Bottom of the lowest band, from local energies, in a hexagonal lattice with plane group p6mm

A particle in the infinite continuum has H = −∇² + V, where

V = −0.6 C₁ − 0.4 C₂
C₁ = cos x + cos y + cos(x − y)
C₂ = cos(4x − 2y) + cos(2x − 4y) + cos(2x + 2y)

The coordinates are the phases bᵢ·r of the cell's reciprocal basis, so ∇² = ∂x² + ∂x∂y + ∂y², with energies in units of ħ²b₁²/2m. Reciprocal vectors G = (h, j) have integer entries, and |G|² = h² + hj + j². Bound the least energy E₀, which is measured from V's mean.

Bounds are rounded outwards (lower ones down, upper ones up). Percentages come from the printed numbers.

Term by term, V ≥ v = −(0.6×3 + 0.4×3) = −3. To improve on E₀ ≥ −3, write H = (∇ + ∇S)†·(∇ + ∇S) + ε, with S real and periodic. Here ε = V + ∇²S − |∇S|² is the local energy of exp(−S). The first term is nonnegative and annihilates exp(−S), so min ε ≤ E₀ ≤ max ε (Barta).

Build S from C₁ and C₂. Each symmetrized wave C below has −∇²C = tC, so its coefficient in ∇Cᵢ·∇Cⱼ is that in CᵢCⱼ times (tᵢ + tⱼ − t)/2.

wave | t | size at most
C₁ | 1 | 3
C₂ | 12 | 3
C₃ = cos(2x − y) + cos(x − 2y) + cos(x + y) | 3 | 3
C₄ = cos 2x + cos 2y + cos(2x − 2y) | 4 | 3
C₅ = cos(3x − 2y) + cos(3x − y) + cos(2x − 3y) + cos(2x + y) + cos(x − 3y) + cos(x + 2y) | 7 | 6
C₆ = cos(4x − 3y) + cos(4x − y) + cos(3x − 4y) + cos(3x + y) + cos(x − 4y) + cos(x + 3y) | 13 | 6
C₇ = cos(5x − 3y) + cos(5x − 2y) + cos(3x − 5y) + cos(3x + 2y) + cos(2x − 5y) + cos(2x + 3y) | 19 | 6
C₈ = cos 6x + cos 6y + cos(6x − 6y) | 36 | 3
C₉ = cos(8x − 4y) + cos(4x − 8y) + cos(4x + 4y) | 48 | 3

C₁² = 3/2 + C₁ + C₃ + (1/2) C₄, so |∇C₁|² = 3/2 + (1/2) C₁ − (1/2) C₃ − (1/2) C₄
C₁C₂ = (1/2) C₅ + (1/2) C₆ + (1/2) C₇, so ∇C₁·∇C₂ = (3/2) C₅ − (3/2) C₇
C₂² = 3/2 + C₂ + C₈ + (1/2) C₉, so |∇C₂|² = 18 + 6 C₂ − 6 C₈ − 6 C₉

For S = s₁C₁ + s₂C₂, ε has mean −1.5 s₁² − 18 s₂², and its terms include C₁ times −0.6 − s₁ − 0.5 s₁² and C₂ times −0.4 − 12 s₂ − 6 s₂².

The coefficients −0.6 and −1/30 would make ∇²S cancel V. Tuned for a term-by-term estimate, S = −0.15 C₁ − 0.034 C₂ gives
ε = −0.054558 − 0.46125 C₁ + 0.001064 C₂ + 0.01125 C₃ + 0.01125 C₄ − 0.0153 C₅ + 0.0153 C₇ + 0.006936 C₈ + 0.006936 C₉.
The waves add up to at most 1.6797 in size, so E₀ ≥ −1.735.

Tuned for the true minimum, S = −0.44 C₁ − 0.031 C₂ gives
ε = −0.307698 − 0.2568 C₁ − 0.033766 C₂ + 0.0968 C₃ + 0.0968 C₄ − 0.04092 C₅ + 0.04092 C₇ + 0.005766 C₈ + 0.005766 C₉.
Subdivision proves −0.800 ≤ ε ≤ 0.23 everywhere.

Since min ε is concave in S, it can be maximized numerically, and then proved by subdivision. The listed waves join S in order of their terms' sizes in the last ε above. The shortfall is measured from the upper end of −0.6469157 ≤ E₀ ≤ −0.6469156, which Ritz's method and a Schur complement give in 486 fully symmetric functions (the ground state is positive, so it has that symmetry).

waves in S | rounded coefficients of C₁, C₂ | E₀ ≥ | relative shortfall | time
C₁ and C₂ | −0.44, −0.032 | −0.794 | 23% | 23 ms
+ C₃, C₄ | −0.43, −0.030 | −0.777 | 20% | 76 ms
+ C₅, C₇, C₈ | −0.58, −0.027 | −0.671 | 3.7% | 0.1 s
+ C₆, C₉ | −0.59, −0.027 | −0.660 | 2.0% | 0.8 s
+ 9 more from the previous row's ε | −0.63, −0.027 | −0.6486 | 0.26% | 1.5 s
+ 18 more from the previous row's ε | −0.63, −0.027 | −0.646965 | 0.0076% | 3.2 s

The dual of the first row minimizes the energy over densities subject only to the uncertainty relation ⟨−∇²⟩ ≥ (1/4) ⟨C₁⟩²/⟨3/2 + (1/2) C₁ − (1/2) C₃ − (1/2) C₄⟩ and those for other mixtures of C₁ and C₂. These means are uncertified:

mean of | relaxed density | ground state
C₁ | 1.8 | 1.8
C₂ | 0.54 | 0.14
−∇² | 0.50 | 0.51

Second-order perturbation theory gives −0.6²×(3/2)/1 − 0.4²×(3/2)/12 ≈ −0.5600, which is provably too high, by about 13% of |E₀|.